An acceptor in a spherical valence band under uniaxial strain

The Luttinger parameters are γ₁ = 1 and γ₂ = γ₃ = 0.35. With spin-3/2 matrices J, in effective atomic units, H = 0.9375p² − 0.35(p·J)² − 0.25J_z² − 1/r. Enclose E, the lowest level with F_z = L_z + J_z = 5/2 and odd parity, in the 3D continuum.

Bounds are rounded outwards (lower ones down, upper ones up). Gaps and percentages come from the printed numbers.

The bands' inverse masses are 0.3 and 1.7. At p = 0 the states J_z = 3/2, 1/2, −1/2, −3/2 have energies −0.5625, −0.0625, −0.0625 and −0.5625, so the lowest edge is E₀ = −0.5625. The kinetic energy is ½p·Gp for a 12×12 matrix G, whose symmetric choice has eigenvalues −0.4 (×4), 1.35 (×6) and 2.75 (×2). The momenta commute, so 0.7iε_abc J_c can be added to G_ab for free, which makes them 0.3 (×10) and 4.5 (×2).

The kinetic energy is at least 0.15p², and the sector's lowest Coulomb level has n = 2, so E ≥ −1/(2·0.3·2²) − 0.5625 ≥ −0.9792. From above, the trial function r e^(−λr) with nℓ, m, spin = 2p, 1, 3/2 has ⟨H⟩ = 0.57λ² − 0.5λ − 0.5625, and λ = 0.44 gives E ≤ −0.6721.

To prove E ≥ ε, show that H − ε has no negative eigenvalue. For a share t of the kinetic energy, write H − ε = [t(p² + λ²)/2 − 1/r] + W. The bracket is diagonal in the Sturmians, which are Coulomb functions with the common exponent λ and ⟨1/r⟩ = 1. Its entries are tλn − 1, with n = radial nodes + ℓ + 1, so only the first few are negative. W is a sum of squares ‖Xψ‖². Projecting each Xψ on a few Sturmians can only lower it, and leaves a finite matrix (Bazley–Fox).

Take t = 0.29, λ = 1.3 and ε = −0.8076, so that W = ½p·(G − 0.29)p + diag(0.00005, 0.50005, 0.50005, 0.00005). Drop the last term, which is positive. Let c₁ to c₆ be ψ's coefficients on (nℓ, m, spin) = (2p, 1, 3/2), (3p, 1, 3/2), (4p, 1, 3/2), (4f, 3, −1/2), (4f, 2, 1/2), (4f, 1, 3/2). The bracket is nonnegative on all others, and on these it gives
  −0.246c₁² + 0.131c₂² + 0.508c₃² + 0.508c₄² + 0.508c₅² + 0.508c₆².
Projected on n ≤ 3, the term in p·(G − t)p adds
  0.9216(c₁ + 0.002351c₂ − 0.3147c₃ + 0.8552c₄ − 0.6982c₅ + 0.3824c₆)²
  + 0.006495(c₂ + (√10/5)c₃ − (14√3/85)c₄ + (14√2/85)c₅ − 0.1276c₆)²
  + 0.003250(c₃)²
  + 0.01778(c₄ − (14√6/93)c₅ + (14√5/155)c₆)²
  + 0.01269(c₅ − 0.1267c₆)²
  + 0.01043(c₆)².
The sum has the diagonal 0.676, 0.138, 0.605, 1.20, 0.973, 0.654. Eliminating c₆ down to c₁ gives the pivots 0.654, 0.878, 0.836, 0.540, 0.137, 0.015. With no negative pivots, E ≥ −0.8076.

Now every square is projected on n ≤ N + 1 and ℓ ≤ max ℓ + 1. The upper bound is Rayleigh–Ritz's on n ≤ N, with its own λ, and both are checked in interval arithmetic.
N | max ℓ | functions | λ | t | lower | upper | gap/binding | seconds, given λ
2 | 1 | 1 | 1.3 | 0.28 | −0.810 | −0.672 | 0.93 | 0.1
3 | 2 | 2 | 1.1 | 0.29 | −0.743 | −0.672 | 0.48 | 0.09
4 | 3 | 6 | 1 | 0.298 | −0.7202 | −0.7020 | 0.12 | 0.1
6 | 5 | 18 | 1 | 0.298 | −0.71203 | −0.7103 | 0.012 | 0.1
8 | 6 | 34 | 1 | 0.298 | −0.71152 | −0.71116 | 0.0024 | 0.1
11 | 7 | 74 | 1 | 0.297 | −0.711414 | −0.711366 | 3.2e-4 | 0.2
15 | 8 | 122 | 1 | 0.297 | −0.7113898 | −0.7113788 | 7.4e-5 | 0.2
21 | 9 | 242 | 1 | 0.29 | −0.7113843 | −0.71138242 | 1.3e-5 | 0.3
29 | 11 | 442 | 1 | 0.29 | −0.71138298 | −0.711382603 | 2.5e-6 | 0.8
37 | 13 | 698 | 2.5 | 0.047 | −0.7113826192 | −0.7113826107 | 5.7e-8 | 3
λ and t are only roughly tuned in each row, so a row can do worse than an earlier bound. The binding energy obeys 0.1488826107 ≤ E₀ − E ≤ 0.1488826192, and relative gaps use its lower end. The earlier lower bounds fall short of the best upper one by 180% (heaviest mass) and 65% (the worked projection).

Keeping only the lowest angular momenta, at N = 21 and the same λ, with t searched afresh:
max ℓ | its weight in ψ at N = 37 (uncertified) | lower | upper
1 | 0.83730 | −0.87 | −0.672
3 | 0.15615 | −0.7146 | −0.7088
5 | 0.00636 | −0.711456 | −0.711292
7 | 1.9e-4 | −0.7113859 | −0.7113800

The best Ritz function's moments (uncertified), with the first trial's in brackets, are ⟨1/r⟩ ≈ 0.356 (0.220), ⟨r⟩ ≈ 3.75 (5.68), ⟨p²⟩ ≈ 0.671 (0.194), ⟨J_z⟩ ≈ 1.41 (1.50) and ⟨J_z²⟩ ≈ 2.13 (2.25).

Other levels, bounded the same way:
sector | level | lower | upper | level − E ≥ | ≤
F_z = 3/2, even | 1 | −1.41807 | −1.41797 | −0.70669 | −0.70658
F_z = 1/2, even | 1 | −1.10090 | −1.10064 | −0.38952 | −0.38925
F_z = 3/2, odd | 1 | −0.84986 | −0.84985 | −0.13848 | −0.13846

Varying the coefficient of J_z²:
coefficient of J_z² | E₀ | binding at least | at most
0 | 0 | 0.23027 | 0.23028
−0.125 | −9/32 | 0.17226 | 0.17228
−0.25 | −0.5625 | 0.14888 | 0.14889
−0.5 | −1.125 | 0.13323 | 0.13324
−1 | −2.25 | 0.12528 | 0.12529